Anticommutation bounds for the XY model on a 12-site fragment of the honeycomb lattice

With Pauli matrices X, Y, Z on 12 sites, H is the sum of
4XᵢXⱼ + YᵢYⱼ on i–j = 1–4, 2–3, 2–5, 3–6, 4–5, 5–7, 6–8, 7–8, 7–10, 8–11, 9–10, 10–12
Bound its lowest eigenvalue E₀.

Bounds, including those on the stars' eigenvalues, are rounded outwards (lower ones down, upper ones up). Percentages come from the printed bounds.

The 24 terms alone give E₀ ≥ −12×4 − 12×1 = −60. If strings P anticommute in pairs, (Σ cP)² = Σ c². Split H into such groups, and add up their minima:
  4X₁X₄ + Y₄Y₅ ≥ −√17
  Y₁Y₄ + 4X₄X₅ ≥ −√17
  4X₂X₃ + Y₃Y₆ ≥ −√17
  Y₂Y₃ + 4X₂X₅ ≥ −√17
  Y₂Y₅ + 4X₅X₇ ≥ −√17
  4X₃X₆ + Y₆Y₈ ≥ −√17
  Y₅Y₇ + 4X₇X₈ ≥ −√17
  4X₆X₈ + Y₈Y₁₁ ≥ −√17
  Y₇Y₈ + 4X₈X₁₁ ≥ −√17
  4X₇X₁₀ + Y₉Y₁₀ ≥ −√17
  Y₇Y₁₀ + 4X₁₀X₁₂ ≥ −√17
  4X₉X₁₀ + Y₁₀Y₁₂ ≥ −√17
So E₀ ≥ −12×√17 ≥ −49.478.

Or split H into stars, each with half of each of one site's bonds. Their lowest eigenvalues are at least −2.5 for {1,9,11,12}, −4.124 for {2,3,4,6} and −6.106 for {5,7,8,10}, so E₀ ≥ −50.92.

From above, take a stabilizer state with X₁X₄ = X₂X₃ = X₂X₅ = X₃X₆ = X₄X₅ = X₅X₇ = X₆X₈ = X₇X₁₀ = X₈X₁₁ = X₉X₁₀ = X₁₀X₁₂ = −1. Then X₇X₈ = X₂X₃·X₂X₅·X₃X₆·X₅X₇·X₆X₈ = −1. The other 12 terms average 0, as each anticommutes with one of these (Y₁Y₄ with X₄X₅, Y₂Y₃ with X₂X₅, Y₂Y₅ with X₂X₃, Y₃Y₆ with X₂X₃, Y₄Y₅ with X₁X₄, Y₅Y₇ with X₂X₅, Y₆Y₈ with X₃X₆, Y₇Y₈ with X₅X₇, …). So E₀ ≤ −12×4 = −48.

A Lanczos vector on 4096 states certifies E₀ ≤ −48.65734. Relative to that upper bound, the groups are 1.7% off, the stars 4.7% and the stabilizer state 1.4%. A moment bound minimizes ⟨H⟩ requiring only ⟨O†O⟩ ≥ 0, for O in the span of 1 and:
  the 36 single Paulis (168 moments after symmetry): no gain over −60
  the 24 terms, knowing only which anticommute (Lovász): E₀ ≥ −49.478, 1.7% off
  the terms, with their true products (227 moments): E₀ ≥ −49.478, 1.7% off
  + all strings on a site or bond (1029 moments, 0.6 s): E₀ ≥ −48.772, 0.24% off
  + products of touching terms (2077 moments, 3 s): E₀ ≥ −48.6610, 0.0075% off

Uncertified means of each type of term:
term | Lovász | last relaxation | a ground state
XX | −0.970 | −0.986 | −0.986
YY | −0.243 | −0.111 | −0.110